Testing a bound from the variance for a linear rotor in an axial field

(a) A linear rotor has H = L² + V with V = cos θ − 4 cos²θ + 2 cos³θ, in units of its rotational constant. E₀ is its lowest energy. The ground state has no node, so work among functions of θ alone. Here ∇²ψ = ψ″ + ψ′ cot θ, with weight sin θ. With c = cos θ ∈ [−1, 1], V = 2c³ − 4c² + c. The state ψ = 1 − c/2 has mean energy η and variance σ². Let C = η − σ. Prove or refute the claim E₀ ≥ C.
(b) As in (a), with V = cos θ − 4 cos²θ + 4 cos³θ (which becomes 4c³ − 4c² + c).

Bounds are rounded outwards (lower ones down, upper ones up), energy variances are rounded up, and in the proof C is rounded towards E₀. Gaps and percentages come from the rounded numbers as printed.

(a) For ψ = 1 − c/2, (H + 2)ψ = −c⁴ + 4c³ − 9c²/2 − c + 2. Averaging over the normalized measure, ⟨cⁿ⁺²⟩/⟨cⁿ⟩ = (n + 1)/(n + 3) and odd moments vanish, so ⟨c²⟩ = 1/3, ⟨c⁴⟩ = 1/5, ⟨c⁶⟩ = 1/7 and ⟨c⁸⟩ = 1/9. Then
  ‖ψ‖² = ⟨c²/4 − c + 1⟩ = 1/12 + 1 = 13/12
  (ψ, (H + 2)ψ) = ⟨c⁵/2 − 3c⁴ + 25c³/4 − 4c² − 2c + 2⟩ = −3/5 − 4/3 + 2 = 1/15
  ‖(H + 2)ψ‖² = ⟨c⁸ − 8c⁷ + 25c⁶ − 34c⁵ + 33c⁴/4 + 25c³ − 17c² − 4c + 4⟩ = 1/9 + 25/7 + 33/20 − 17/3 + 4 = 4619/1260
so η = −2 + (1/15)/(13/12) = −126/65 and σ² = (4619/1260)/(13/12) − (4/65)² < 3.39. Exactly, σ² = 299899/88725, so C = −126/65 − √(299899/88725) < −3.77. Some point of the spectrum lies within σ of η, but it need not be the lowest.

For real W(θ), integrating ‖ψ′ + Wψ‖² by parts gives H = A†A + U, with A = d/dθ + W and U = V + div W − W², where div W = W′ + W cot θ. As A†A ≥ 0, E₀ ≥ inf U, and a number lies under U if the difference can be written with no negative term. With W = ac sin θ, U = a²c⁴ + 2c³ + (−a² + 3a − 4)c² + c − a, and inf U is largest near a = 1.98. For W = 2c sin θ,
  div W = 6c² − 2 and W² = 4c² − 4c⁴
  U = 4c⁴ + 2c³ − 2c² + c − 2
  U + 7/2 = 4c⁴ + 2c³ − 2c² + c + 3/2 = 4(c² + c/4 − 2/5)² + (19/20)(c + 18/19)² + 7/950 ≥ 0
so E₀ ≥ −7/2 = −3.5. That exceeds C, so the claim is true here.

Upper bound. The mean energy of any trial state is at least E₀. Take ψ = 1 − c, so that ψ′ = sin θ. Averaging over the normalized measure, ⟨cⁿ⁺²⟩/⟨cⁿ⟩ = (n + 1)/(n + 3) and odd moments vanish, so ⟨c²⟩ = 1/3 and ⟨c⁴⟩ = 1/5. Then
  norm = ⟨c² − 2c + 1⟩ = 1/3 + 1 = 4/3
  kinetic = ⟨−c² + 1⟩ = −1/3 + 1 = 2/3
  potential = ⟨2c⁵ − 8c⁴ + 11c³ − 6c² + c⟩ = −8/5 − 2 = −18/5
and E₀ ≤ (2/3 − 18/5)/(4/3) = −11/5 = −2.2.

A more flexible state does better. Take ψ = 1 − 2c + 2c², so that ψ′ = (2 − 4c) sin θ. With ⟨c⁶⟩ = 1/7 as well,
  norm = ⟨4c⁴ − 8c³ + 8c² − 4c + 1⟩ = 4/5 + 8/3 + 1 = 67/15
  kinetic = ⟨−16c⁴ + 16c³ + 12c² − 16c + 4⟩ = −16/5 + 4 + 4 = 24/5
  potential = ⟨8c⁷ − 32c⁶ + 52c⁵ − 48c⁴ + 26c³ − 8c² + c⟩ = −32/7 − 48/5 − 8/3 = −1768/105
and E₀ ≤ (24/5 − 1768/105)/(67/15) = −1264/469 < −2.69.

So −3.50 ≤ E₀ ≤ −2.69, a gap of 19% of the zero-point energy (4.17). Numerically (uncertified) E₀ ≈ −2.833. On the same scale the lower bound misses it by 16%, and the upper bounds −2.20 and −2.69 by 15% and 3.4%. C ≈ −3.777 lies below the numerical E₀ by 23% of that scale. The next level in this sector is near 0.371, against η ≈ −1.94.

(b) For ψ = 1 − c/2, (H + 2)ψ = −2c⁴ + 6c³ − 9c²/2 − c + 2. Averaging over the normalized measure, ⟨cⁿ⁺²⟩/⟨cⁿ⟩ = (n + 1)/(n + 3) and odd moments vanish, so ⟨c²⟩ = 1/3, ⟨c⁴⟩ = 1/5, ⟨c⁶⟩ = 1/7 and ⟨c⁸⟩ = 1/9. Then
  ‖ψ‖² = ⟨c²/4 − c + 1⟩ = 1/12 + 1 = 13/12
  (ψ, (H + 2)ψ) = ⟨c⁵ − 5c⁴ + 33c³/4 − 4c² − 2c + 2⟩ = −1 − 4/3 + 2 = −1/3
  ‖(H + 2)ψ‖² = ⟨4c⁸ − 24c⁷ + 54c⁶ − 50c⁵ + c⁴/4 + 33c³ − 17c² − 4c + 4⟩ = 4/9 + 54/7 + 1/20 − 17/3 + 4 = 8243/1260
so η = −2 + (−1/3)/(13/12) = −30/13 and σ² = (8243/1260)/(13/12) − (4/13)² < 5.95. Exactly, σ² = 105479/17745, so C = −30/13 − √(105479/17745) < −4.74.

With W = ac sin θ, U = a²c⁴ + 4c³ + (−a² + 3a − 4)c² + c − a, and inf U is largest near a = 2.45. For W = (5c/2) sin θ,
  div W = 15c²/2 − 5/2 and W² = 25c²/4 − 25c⁴/4
  U = 25c⁴/4 + 4c³ − 11c²/4 + c − 5/2
  U + 137/30 = 25c⁴/4 + 4c³ − 11c²/4 + c + 31/15 = (c + 4/5)²[5(c − 3/5)² + 5c²/4] + (21/20)(c + 14/15)² ≥ 0
so E₀ ≥ −137/30 > −4.57. That exceeds C, so the claim is true here.

Upper bound. Take ψ = 1 − c, so that ψ′ = sin θ. Averaging over the normalized measure, ⟨cⁿ⁺²⟩/⟨cⁿ⟩ = (n + 1)/(n + 3) and odd moments vanish, so ⟨c²⟩ = 1/3 and ⟨c⁴⟩ = 1/5. Then
  norm = ⟨c² − 2c + 1⟩ = 1/3 + 1 = 4/3
  kinetic = ⟨−c² + 1⟩ = −1/3 + 1 = 2/3
  potential = ⟨4c⁵ − 12c⁴ + 13c³ − 6c² + c⟩ = −12/5 − 2 = −22/5
and E₀ ≤ (2/3 − 22/5)/(4/3) = −14/5 = −2.8.

A more flexible state does better. Take ψ = 1 − 3c + 3c², so that ψ′ = (3 − 6c) sin θ. With ⟨c⁶⟩ = 1/7 as well,
  norm = ⟨9c⁴ − 18c³ + 15c² − 6c + 1⟩ = 9/5 + 5 + 1 = 39/5
  kinetic = ⟨−36c⁴ + 36c³ + 27c² − 36c + 9⟩ = −36/5 + 9 + 9 = 54/5
  potential = ⟨36c⁷ − 108c⁶ + 141c⁵ − 102c⁴ + 43c³ − 10c² + c⟩ = −108/7 − 102/5 − 10/3 = −4112/105
and E₀ ≤ (54/5 − 4112/105)/(39/5) = −2978/819 < −3.63.

So −4.57 ≤ E₀ ≤ −3.63, a gap of 18% of the zero-point energy (5.09). Numerically (uncertified) E₀ ≈ −3.912. On the same scale the lower bound misses it by 13%, and the upper bounds −2.80 and −3.63 by 22% and 5.5%. C ≈ −4.746 lies below the numerical E₀ by 16% of that scale. The next level in this sector is near 0.804, against η ≈ −2.31.